A donor in a prolate valley and a magnetic field

The masses along x, y and z are 1, 1 and 5. In effective atomic units H = ½(p_x + A_x)² + ½(p_y + A_y)² + 0.1p_z² − 1/r, with A = 0.1(−y, x, 0) for a field B = 0.2. Enclose E, the lowest level with L_z = m = −2 and odd parity under z → −z, in the 3D continuum.

Bounds are rounded outwards (lower ones down, upper ones up). Gaps and percentages come from the printed numbers.

Without the attraction the spectrum starts at E₀ = 0.1, the lowest Landau level.

Lowering every inverse mass to 0.2 and dropping the harmonic term leaves a Coulomb level with n = 4, so E ≥ −1/(2·0.2·4²) − 0.2 ≥ −0.3563. The kinetic energy contains 0.1(p_x² + p_y² + p_z²) and 0.4(p_x² + p_y²). Each can take part of the charge, as a Coulomb problem in 3 and 2 dimensions with n ≥ 4 and 5/2. Shares in the ratio 3.2 : 5 give E ≥ −1/16.4 − 0.2 ≥ −0.2610. From above, the trial function r³ e^(−λr) with nℓ = 4f has ⟨H⟩ = (11/30)λ² − 0.25λ − 0.2 + 0.075/λ², and λ = 0.78 gives E ≤ −0.0486.

To prove E ≥ ε, show that H − ε has no negative eigenvalue. For a share t of the kinetic energy, write H − ε = [t(p² + λ²)/2 − 1/r] + W. The bracket is diagonal in the Sturmians, which are Coulomb functions with the common exponent λ and ⟨1/r⟩ = 1. Its entries are tλn − 1, with n = radial nodes + ℓ + 1, so only the first few are negative. W is a sum of squares ‖Xψ‖². Projecting each Xψ on a few Sturmians can only lower it, and leaves a finite matrix (Bazley–Fox).

Take t = 0.2, λ = 1.05 and ε = −0.0703, so that W = 0.4|p_x − ip_y − 0.1i(x − iy)|² + 0.001(x² + y²) + 0.00005 in this sector, where |X|² means X†X. Drop the last term, which is positive. Let c₁ to c₈ be ψ's coefficients on (nℓ) = 4f, 5f, 6f, 6h, 7f, 7h, 8f, 8h. The bracket is nonnegative on all others, and on these it gives
  −0.16c₁² + 0.05c₂² + 0.26c₃² + 0.26c₄² + 0.47c₅² + 0.47c₆² + 0.68c₇² + 0.68c₈².
Projected on n ≤ 6, the term in |p_x − ip_y − 0.1i(x − iy)|² adds
  0.3927(c₁ + 1.088c₂ − 0.008714c₃ + 0.7996c₄ − 0.4738c₅ + 0.4241c₆ + 0.06409c₇ − 0.06967c₈)²
  + 0.05584(c₂ + 3.418c₃ − 1.218c₄ − 2.641c₅ + 2.553c₆ + 0.3080c₇ − 0.3349c₈)².
The term in x² + y² adds
  0.05183(c₁ − (3√2/4)c₂ + (1/2)c₃ − (√5/5)c₄ − (√30/60)c₅ + (√15/30)c₆)²
  + 0.07127(c₂ − √2 c₃ + (4√10/55)c₄ + (√15/5)c₅ − (√30/11)c₆ − 0.1557c₇ + 0.1693c₈)²
  + 0.03702(c₃ − 1.351c₅ + (2√330/75)c₇)²
  + 0.04241(c₄ − (41√3/90)c₆ + (√78/45)c₈)²
  + 0.01140(c₅ − (2√11/11)c₇)²
  + 0.02920(c₆ − (√26/13)c₈)².
The sum has the diagonal 0.285, 0.700, 1.10, 0.650, 1.07, 0.979, 0.701, 0.696. Eliminating c₈ down to c₁ gives the pivots 0.696, 0.701, 0.964, 0.823, 0.643, 0.568, 0.409, 0.046. With no negative pivots, E ≥ −0.0703.

Now every square is projected on n ≤ N + 1. The upper bound is Rayleigh–Ritz's on n ≤ N, with its own λ, and both are checked in interval arithmetic.
N | functions | λ | t | lower | upper | gap/binding | seconds, given λ
4 | 1 | 1.1 | 0.18 | −0.0652 | −0.048 | 0.11 | 0.1
5 | 2 | 1 | 0.19 | −0.0630 | −0.0557 | 0.046 | 0.09
6 | 4 | 1.3 | 0.14 | −0.06045 | −0.0589 | 0.0097 | 0.1
8 | 9 | 1.5 | 0.11 | −0.060245 | −0.06005 | 0.0012 | 0.1
10 | 16 | 1.5 | 0.11 | −0.06022842 | −0.0602204 | 5.0e-5 | 0.1
13 | 30 | 2 | 0.069 | −0.060227537 | −0.06022736 | 1.1e-6 | 0.1
17 | 56 | 2 | 0.069 | −0.06022749641 | −0.06022749549 | 5.7e-9 | 0.1
The binding energy obeys 0.16022749549 ≤ E₀ − E ≤ 0.16022749641, and relative gaps use its lower end. The earlier lower bounds fall short of the best upper one by 185% (heaviest mass), 125% (split charge) and 6.3% (the worked projection).

At N = 10 and ε = −0.06022842, W = 0.445|p_x − ip_y − 0.1i(x − iy)|² + 0.00055(x² + y²) + 0.045p_z² + 0.00347842. Without the term in |p_x − ip_y − 0.1i(x − iy)|², the bound is −0.160; without x² + y², the bound is −0.074; without p_z², the bound is −0.076.

Keeping only the lowest angular momenta (up to max ℓ + 1 in the projections), at N = 10 and the same λ, with t searched afresh:
max ℓ | its weight in ψ at N = 17 (uncertified) | lower | upper
3 | 0.9723 | −0.0647 | −0.0578
5 | 0.0264 | −0.06038 | −0.05995
7 | 0.0013 | −0.0602346 | −0.060204

The best Ritz function's moments (uncertified), with the first trial's in brackets, are ⟨1/r⟩ ≈ 0.197 (0.195), ⟨x² + y²⟩ ≈ 23.8 (24.7), ⟨z²⟩ ≈ 8.55 (12.3), ⟨p_x² + p_y²⟩ ≈ 0.381 (0.406) and ⟨p_z²⟩ ≈ 0.271 (0.203).

Other levels, bounded the same way:
sector | level | lower | upper | level − E ≥ | ≤
m = 0, even in z | 1 | −0.78553 | −0.78551 | −0.72531 | −0.72528
m = 0, odd in z | 1 | −0.27569 | −0.27568 | −0.21547 | −0.21545
m = −1, even in z | 1 | −0.20070 | −0.20069 | −0.14048 | −0.14046

The sector's lowest level of H + gp_z² is concave in g, and its slope is the mean ⟨p_z²⟩. So the chords between lower bounds at ±g and E ≤ −0.06022749549 enclose that mean.
g | lower at g | lower at −g | mean ≥ | ≤
0.03 | −0.05290837209 | −0.06947326150 | 0.243 | 0.309
0.003 | −0.05942456042 | −0.06104906442 | 0.2676 | 0.2739
0.0003 | −0.06014637964 | −0.06030879944 | 0.27038 | 0.27102